A particle in a polyiamond of 26 triangles

·· ▼A ▲B ·· ▲C ·· ▲D ··
·· ▲E ▼F ▲G ▼H ▲I ▼J ··
·· ▼K ▲L ▼M ▲N ▼O ▲P ▼Q
▼R ▲S ▼T ·· ▼U ▲V ▼W ▲X
▲Y ▼Z ·· ·· ·· ·· ·· ··

These equilateral triangles of side 1 are joined along their common edges. Bound the lowest eigenvalue λ₁ of the continuum −∇² with hard walls. Which corners limit the accuracy?

Bounds are rounded outwards (lower ones down, upper ones up), and the tabulated levels μ are rounded down. Gaps come from the printed bounds.

The area is 13√3/2, so Faber–Krahn gives λ₁ ≥ 1.613. Along the three lattice directions, chord lengths ℓ are at most (5, 4, 4) in M; (5, 4, 3) in G and H; (4, 4, 3) in N and O. Each chord costs at least π²/ℓ², |∇ψ|² is 2/3 of the three squared derivatives' sum, and no triangle, listed or not, has a smaller Σ1/ℓ² than the first, so λ₁ ≥ (2π²/3)(1/25 + 1/16 + 1/16) ≥ 1.085.

Crouzeix–Raviart functions are linear on each triangle and match only at edge midpoints. Their lowest level μ obeys μu = 16u − 4s, where s sums u over the other edges of an edge's two triangles. By Collatz–Wielandt, the largest s/u for any positive u on the 28 inner edges bounds μ from below:

edge | u | s | s/u ≤
AB | 9 | 31 | 3.445
BF | 31 | 9 + 34 + 64 = 107 | 3.452
CH | 41 | 74 + 68 = 142 | 3.464
DJ | 13 | 45 | 3.462
EF | 34 | 31 + 21 + 64 = 116 | 3.412
EK | 21 | 34 + 36 = 70 | 3.334
FG | 64 | 31 + 34 + 74 + 83 = 222 | 3.469
GH | 74 | 41 + 64 + 83 + 68 = 256 | 3.460
GM | 83 | 64 + 74 + 68 + 82 = 288 | 3.470
HI | 68 | 41 + 74 + 45 + 74 = 234 | 3.442
IJ | 45 | 13 + 68 + 74 = 155 | 3.445
IO | 74 | 68 + 45 + 79 + 64 = 256 | 3.460
KL | 36 | 21 + 68 + 34 = 123 | 3.417
LM | 68 | 83 + 36 + 34 + 82 = 235 | 3.456
LT | 34 | 36 + 68 + 14 = 118 | 3.471
MN | 82 | 83 + 68 + 79 + 53 = 283 | 3.452
NO | 79 | 74 + 82 + 53 + 64 = 273 | 3.456
NU | 53 | 82 + 79 + 22 = 183 | 3.453
OP | 64 | 74 + 79 + 30 + 39 = 222 | 3.469
PQ | 30 | 64 + 39 = 103 | 3.434
PW | 39 | 64 + 30 + 23 + 18 = 135 | 3.462
RS | 7 | 14 + 7 = 21 | 3.000
ST | 14 | 34 + 7 + 7 = 48 | 3.429
SZ | 7 | 7 + 14 + 3 = 24 | 3.429
UV | 22 | 53 + 23 = 76 | 3.455
VW | 23 | 39 + 22 + 18 = 79 | 3.435
WX | 18 | 39 + 23 = 62 | 3.445
YZ | 3 | 7 | 2.334

So μ ≥ 16 − 4×59/17 = 36/17, from LT. Liu's bound 1/λ₁ ≤ 1/μ + (0.1893h)² allows for what such functions miss on triangles of side h. With h = 1 it gives λ₁ ≥ 1.968. From above, take a continuous piecewise linear ψ with these values on the lattice with h = 1/2, where dots lie on the wall:

     ·   ·   ·       ·       ·
       ·   1   ·   ·   ·   ·   ·
         ·   4   ·   5   ·   1   ·
       ·   7  12  14  12   6   ·
     ·   6  13  18  19  14   ·   ·   ·
       ·   7  12  16  18  12   4   ·
 ·   ·   ·   4   ·  11  13   8   ·
   ·   0   1   ·   ·   6   6   3   ·
     ·   0   ·       ·   ·   ·   ·   ·
   ·   0   ·
 ·   ·   ·

With Σψ² = 3083 and Σψψ′ = 7385 over neighbouring pairs, λ₁ ≤ 32(9249 − 7385)/(9249 + 7385) ≤ 3.586. On finer meshes, the same two methods give:

h | edges | μ | lower | upper | gap/upper | time
1/2 | 134 | 2.6497 | 2.588 | 3.579 | 28% | 10 ms
1/4 | 580 | 2.865 | 2.846 | 3.223 | 12% | 20 ms
1/8 | 2408 | 2.957 | 2.952 | 3.103 | 4.9% | 50 ms
1/16 | 9808 | 2.997 | 2.995 | 3.058 | 2.1% | 0.5 s (also bounding λ₂ to λ₅)

The finest mesh also proves λ₂ ≥ ρ = 5.4. For a normalized trial state u of energy Λ < ρ and a field σ with div σ = −Λu, let η² = ∫|σ − ∇u|². Lehmann–Goerisch gives 1/λ₁ ≤ 1/Λ + ρη²/(Λ²(ρ − Λ)).

degree | triangles | η² | lower | upper Λ | gap/upper | time
2 | 104 | 0.12 | 2.85 | 3.11 | 8.4% | 20 ms
4 | 104 | 0.0312 | 2.975 | 3.0457 | 2.3% | 20 ms
2 | 272, graded | 0.016 | 3.004 | 3.041 | 1.2% | 20 ms
4 | 440, graded | 0.000145 | 3.02625 | 3.026582 | 0.011% | 80 ms

At a corner of angle θ, ψ grows as r to the power 180°/θ. With degree 4 and no grading, the small triangles that touch singular corners hold these shares of η²:

corner shared by | angle | exponent | share
LMNTU | 300° | 3/5 | 33.8%
BCFGH | 300° | 3/5 | 24.2%
IJOPQ | 300° | 3/5 | 24.1%
CDHIJ | 300° | 3/5 | 12.8%
KLRST | 300° | 3/5 | 3.0%
PQWX | 240° | 3/4 | 1.0%
ABEF | 240° | 3/4 | 0.7%
the other six together | – | – | 0.1%

The rest of the mesh holds 0.3%.